Band minimum with anisotropic spin–orbit coupling, in an oblique lattice with plane group p2

A spin-½ particle in the infinite plane has H = p² + 1.5 p₁σy − 0.75 p₂σx + V, where p₁ and p₂ are the components of −i∇ along ∇x and across it (on the side of ∇y), and

V = 0.3 C₁ − 0.2 C₂
C₁ = cos x
C₂ = cos(x + y)

The coordinates are the phases bᵢ·r of the cell's reciprocal basis, so ∇² = ∂x² + 0.5∂x∂y + 2∂y², with energies in units of ħ²b₁²/2m. Reciprocal vectors G = (h, j) have integer entries, and |G|² = h² + 0.5hj + 2j². Bound its least energy E₁ over all Bloch vectors. Γ is the point k = 0.

Bounds are rounded outwards (lower ones down, upper ones up), and squared distances are rounded up. Percentages come from the printed numbers.

Term by term, V ≥ v = −(0.3×1 + 0.2×1) = −0.5. First bound E₀, the least energy of p² + V, whose eigenfunction is positive and so fully symmetric.

function | t = p² | mean square
f₁ = 1 | 0 | 1
f₂ = cos x | 1 | 1/2
f₃ = cos y | 2 | 1/2
f₄ = cos(x + y) | 3.5 | 1/2
f₅ = cos 2x | 4 | 1/2
f₆ = cos(2x + y) | 7 | 1/2

C₁f₁ = f₂
C₂f₁ = f₄
Vf₁ = 0.3 f₂ − 0.2 f₄
C₁f₂ = (1/2) f₁ + (1/2) f₅
C₂f₂ = (1/2) f₃ + (1/2) f₆
Vf₂ = 0.15 f₁ − 0.1 f₃ + 0.15 f₅ − 0.1 f₆

Orthogonal to f₁ and f₂, p² + V ≥ t + v ≥ 2 − 0.5 = 1.5. So E = −0.051 is a lower bound if the Schur complement of p² + V − E on f₁ and f₂ is nonnegative. Each other function lowers that by at most the product of its couplings over t + v − E, which leaves [[a, b], [b, c]], with
a = 0.051 − 0.02/3.051 ≥ 0.0444
c = 0.5255 − 0.005/1.551 − 0.01125/3.551 − 0.005/6.551 ≥ 0.5183
b = 0.15
As a > 0 and ac ≥ b², E₀ ≥ −0.051. From above, f₁ + u f₂ has energy (0.3 u + 0.5 u²)/(1 + 0.5 u²), and u = −0.29 gives E₀ ≤ −0.043. More functions give −0.0492 ≤ E₀ ≤ −0.0491.

Without V the least energy is min [p² − 1.5 |p|] = −0.5625, so E₁ ≥ −1.063. Multiplying the minimizing spinor plane wave by that eigenfunction gives E₁ ≤ E₀ − 0.5625 ≤ −0.611. Completing squares, H = (p₁ + 0.75σy)² + (p₂ − 0.375σx)² − 0.703125 + V. A gauge field, even a matrix one, can't bring the kinetic energy below that of the spinor's modulus, so this diamagnetic inequality gives E₁ ≥ E₀ − 0.703125 ≥ −0.753. Or give a share s of p² to the spin terms and the rest to V, and add the two parts' least energies. These rows include the best of s = 0.1, 0.2, …, 0.9:

s | spin part ≥ | lattice part ≥ | E₁ ≥
0.7 | −0.804 | −0.135 | −0.939
0.9 | −0.625 | −0.244 | −0.869

V's symmetries, with the spin turned to match, and time reversal leave 1/2 of the zone, a polygon with corners (4/31, −16/31), (−4/31, 16/31), (19/31, −14/31), (12/31, 14/31) and (12/31, −17/31). Keep 78 spinor waves, and use H ≥ p² − 1.5 |p| − 0.5 on the rest, with |p| ≥ |G| − max |k|, in a Schur complement at energy 0.7, to get a lower matrix. Cut the domain into cells, and let μ be the lower matrix's least eigenvalue at k, which is at most the lowest band there. For any point c, μ − |k − c|² is concave in k, so its least value at the corners bounds the whole cell. With rounded entries, eight triangles give E₁ ≥ −0.651:

corners | μ there | c | squared distance to c | least difference
(0, 0), (−4/31, 16/31), (12/31, 14/31) | −0.563, −0.320, −0.369 | (0.14, 0.16) | 0.082, 0.279, 0.268 | −0.645
(4/31, −16/31), (0, 0), (8/31, −1/31) | −0.320, −0.563, −0.612 | (0.23, −0.14) | 0.313, 0.076, 0.026 | −0.639
(4/31, −16/31), (19/31, −14/31), (8/31, −1/31) | −0.320, −0.369, −0.612 | (0.25, −0.14) | 0.321, 0.270, 0.024 | −0.641
(4/31, −16/31), (19/31, −14/31), (12/31, −17/31) | −0.320, −0.369, −0.369 | (0.42, −0.48) | 0.093, 0.042, 0.012 | −0.413
(8/31, −1/31), (0, 0), (6/31, 7/31) | −0.612, −0.563, −0.550 | (0.23, 0.03) | 0.008, 0.059, 0.075 | −0.625
(8/31, −1/31), (6/31, 7/31), (12/31, 14/31) | −0.612, −0.550, −0.369 | (0.29, 0.1) | 0.039, 0.035, 0.274 | −0.651
(8/31, −1/31), (1/2, 0), (12/31, 14/31) | −0.612, −0.563, −0.369 | (0.29, 0.1) | 0.039, 0.054, 0.274 | −0.651
(8/31, −1/31), (19/31, −14/31), (1/2, 0) | −0.612, −0.369, −0.563 | (0.33, −0.11) | 0.015, 0.266, 0.063 | −0.635

Ritz's value at (1/4, 0), found by the bisection below, gives E₁ ≤ −0.612371. The slack is the distance to the best upper bound, as a share of E₀ − E₁ ≈ 0.563. Now bisect the worst cell repeatedly, each half keeping its parent's bound if that is better. Here the corner values and distances aren't rounded.

method | E₁ ≥ | slack | time
diamagnetic | −0.753 | 25% | –
sharing, s = 0.9 | −0.869 | 46% | –
three triangles | −0.868 | 45% | 17 ms
eight triangles | −0.648 | 6.3% | 64 ms
30 triangles | −0.6142 | 0.32% | 0.3 s
120 triangles | −0.612374 | 0.00053% | 1.1 s

So −0.612374 ≤ E₁ ≤ −0.612371. At Γ the band is at least −0.563, so the minimum isn't there. The spin terms gain between 1.00 and 1.01 times what they do without V. At other couplings:

spin–orbit terms times | E₀ − E₁ | without V | a near-best k
0.5 | [0.140, 0.141] | 0.141 | (0.38, −0.002)
1 | [0.563, 0.564] | 0.563 | (0.25, 0)
1.5 | [1.266, 1.267] | 1.266 | (0.13, 0)